Heat-bath dynamics of sequences of 4 letters with forbidden neighbours

Each site of an infinite chain holds one of a, b, c, d. There may be no string bb, cc or dd. All allowed configurations have equal weight. At rate 1 each site is redrawn given all the others. Bound the generator's gap Δ in equilibrium.

All bounds are rounded outwards (lower ones down, upper ones up). The percentage width comes from the printed bounds, as does the percentage after “at least”, which is rounded down.

Minus the generator is H = Σhᵢ, with projectors hᵢ = 1 − (conditional average over site i). In each context, with a dot for that site, the odds of a:b:c:d are
1:1:1:1 in a·a
1:0:1:1 in a·b b·a b·b
1:1:0:1 in a·c c·a c·c
1:1:1:0 in a·d d·a d·d
1:0:0:1 in b·c c·b
1:0:1:0 in b·d d·b
1:1:0:0 in c·d d·c
The moves connect all fillings of 2 or more sites, so only constants are invariant.

Path coupling gives Δ ≥ κ if a one-site difference between two copies always heals faster, by κ, than it spreads. The same update rule extends to forbidden configurations, so the copies may pass through those. The difference heals at rate 1, and spreads at the total variation by which it shifts a neighbour's law. When the site beyond is a, b, c, d, that is:
difference | either side | worst total
a/b | 1/4, 0, 1/3, 1/3 | 2/3
a/c | 1/4, 1/3, 0, 1/3 | 2/3
a/d | 1/4, 1/3, 1/3, 0 | 2/3
b/c | 1/3, 1/3, 1/3, 1/2 | 1
b/d | 1/3, 1/3, 1/2, 1/3 | 1
c/d | 1/3, 1/2, 1/3, 1/3 | 1
So κ = 1 − 1 = 0, which fails.

H² is H plus anticommutators, and only nearby ones can be negative. They obey {hᵢ,hⱼ} ≥ −c(hᵢ + hⱼ), with c the largest canonical correlation below 1 between the two sites, given the rest. The leading cases, one for each nonzero value:
context | joint weights | c²
a··a | [[1,1,1,1], [1,0,1,1], [1,1,0,1], [1,1,1,0]] | (144x − 1)(9x − 1)² = 0, x = 1/9
a··b | [[1,0,1,1], [1,0,1,1], [1,0,0,1], [1,0,1,0]] | (36x − 1)(6x − 1) = 0, x = 1/6
b··b | [[1,0,1,1], [0,0,0,0], [1,0,0,1], [1,0,1,0]] | (36x − 1)(4x − 1) = 0, x = 1/4
So c ≤ 1/2: H² ≥ (1 − 2c)H just fails.

The transfer matrix on a, b, c, d is [[1,1,1,1], [1,0,1,1], [1,1,0,1], [1,1,1,0]]. From (x + 1)²(x² − 3x − 1) = 0 its top eigenvalue is (3 + √13)/2, with eigenvector (1, 0.7676, 0.7676, 0.7676). Unrounded, these give P(aa) = 0.109, P(ab) = 0.0840, P(ac) = 0.0840, P(ad) = 0.0840, P(ba) = 0.0840, P(bc) = 0.0645, P(bd) = 0.0645, P(ca) = 0.0840, P(cb) = 0.0645, P(cd) = 0.0645, P(da) = 0.0840, P(db) = 0.0645, P(dc) = 0.0645.

Upper bounds. A test function Σₓe^(ikx)uₓ gives Δ ≤ f/S, its Dirichlet form over its variance, per site. Below, [w] is 1 where the string w occurs and 0 elsewhere. For u = [b] at k = π, f sums probability × rate × |change|² over one direction of each move that contributes: a(b→a)a 0.0331 × 1/4 × 1; a(b→a)c 0.0254 × 1/3 × 1; a(b→a)d 0.0254 × 1/3 × 1; a(c→b)a 0.0331 × 1/4 × 1; a(c→b)d 0.0254 × 1/3 × 1; a(d→b)a 0.0331 × 1/4 × 1; a(d→b)c 0.0254 × 1/3 × 1; c(b→a)a 0.0254 × 1/3 × 1; c(b→a)c 0.0195 × 1/3 × 1; c(b→a)d 0.0195 × 1/2 × 1; c(d→b)a 0.0254 × 1/3 × 1; c(d→b)c 0.0195 × 1/3 × 1; d(b→a)a 0.0254 × 1/3 × 1; d(b→a)c 0.0195 × 1/2 × 1; d(b→a)d 0.0195 × 1/3 × 1; d(c→b)a 0.0254 × 1/3 × 1; d(c→b)d 0.0195 × 1/3 × 1. S is the Fourier sum of the covariances at all distances, and both come from unrounded values. The best few distinct bounds from each length of string, with k the best multiple of π/2 or π/3 for each u:
u | mean | covariance at distance 0, 1, … | k | S | f | Δ ≤
[a] | 0.361 | 0.231, −0.0212, 0.00194 | π | 0.277 | 0.224 | 0.809
[b] | 0.213 | 0.168, −0.0453, 0.0132 | π | 0.296 | 0.138 | 0.467
[a] − [b] | 0.148 | 0.552, −0.0806, 0.0165 | π | 0.7583 | 0.5117 | 0.675
[b] − [c] | 0 | 0.426, −0.129, 0.0390 | π | 0.796 | 0.340 | 0.428
[ab] | 0.0840 | 0.0769, −0.00705, 0.000646 | π | 0.09245 | 0.1082 | 1.18
[bc] | 0.0645 | 0.0603, −0.00415, 0.00175 | π | 0.0738 | 0.0794 | 1.08
Optimizing u on 2, 3, 4, 5 sites (9, 30, 99, 327 parameters, 0.7 s) gives Δ ≤ 0.428, 0.4159, 0.41567, 0.41566 at k = π.

Lower bounds. Let εₘ be the least nonzero level of m consecutive terms with the worst fixed boundary. Terms more than 1 apart commute, so their products are ≥ 0, and ‖h‖ ≤ 1. Squaring the block and adding its translates, as Knabe did, then gives Δ ≥ (mεₘ − 1)/(m − 1). Gosset and Mozgunov's weights j(m + 1 − j) on the terms give (25/21)(ε₄ − 1/5) at m = 4. A semidefinite program also finds a γ for which H² − γH splits into positive m-term pieces and positive distant products, so Δ ≥ γ.
m | largest matrix | εₘ ≥ | that boundary | Knabe | Gosset–Mozgunov | unknowns in the program | γ | seconds
2 | 13 | 1/2 | b…b | none | none | 39 | 0.210 | 0.09
3 | 43 | 0.5082 | b…c | 0.2623 | 0.289 | 579 | 0.399 | 0.4
4 | 142 | 0.4643 | b…b | 0.285 | 0.314 | 6846 | 0.41477 | 53

So 0.41477 ≤ Δ ≤ 0.41566, a width of 0.21% of the upper bound. The level ε₄ exceeds Δ by at least 11%.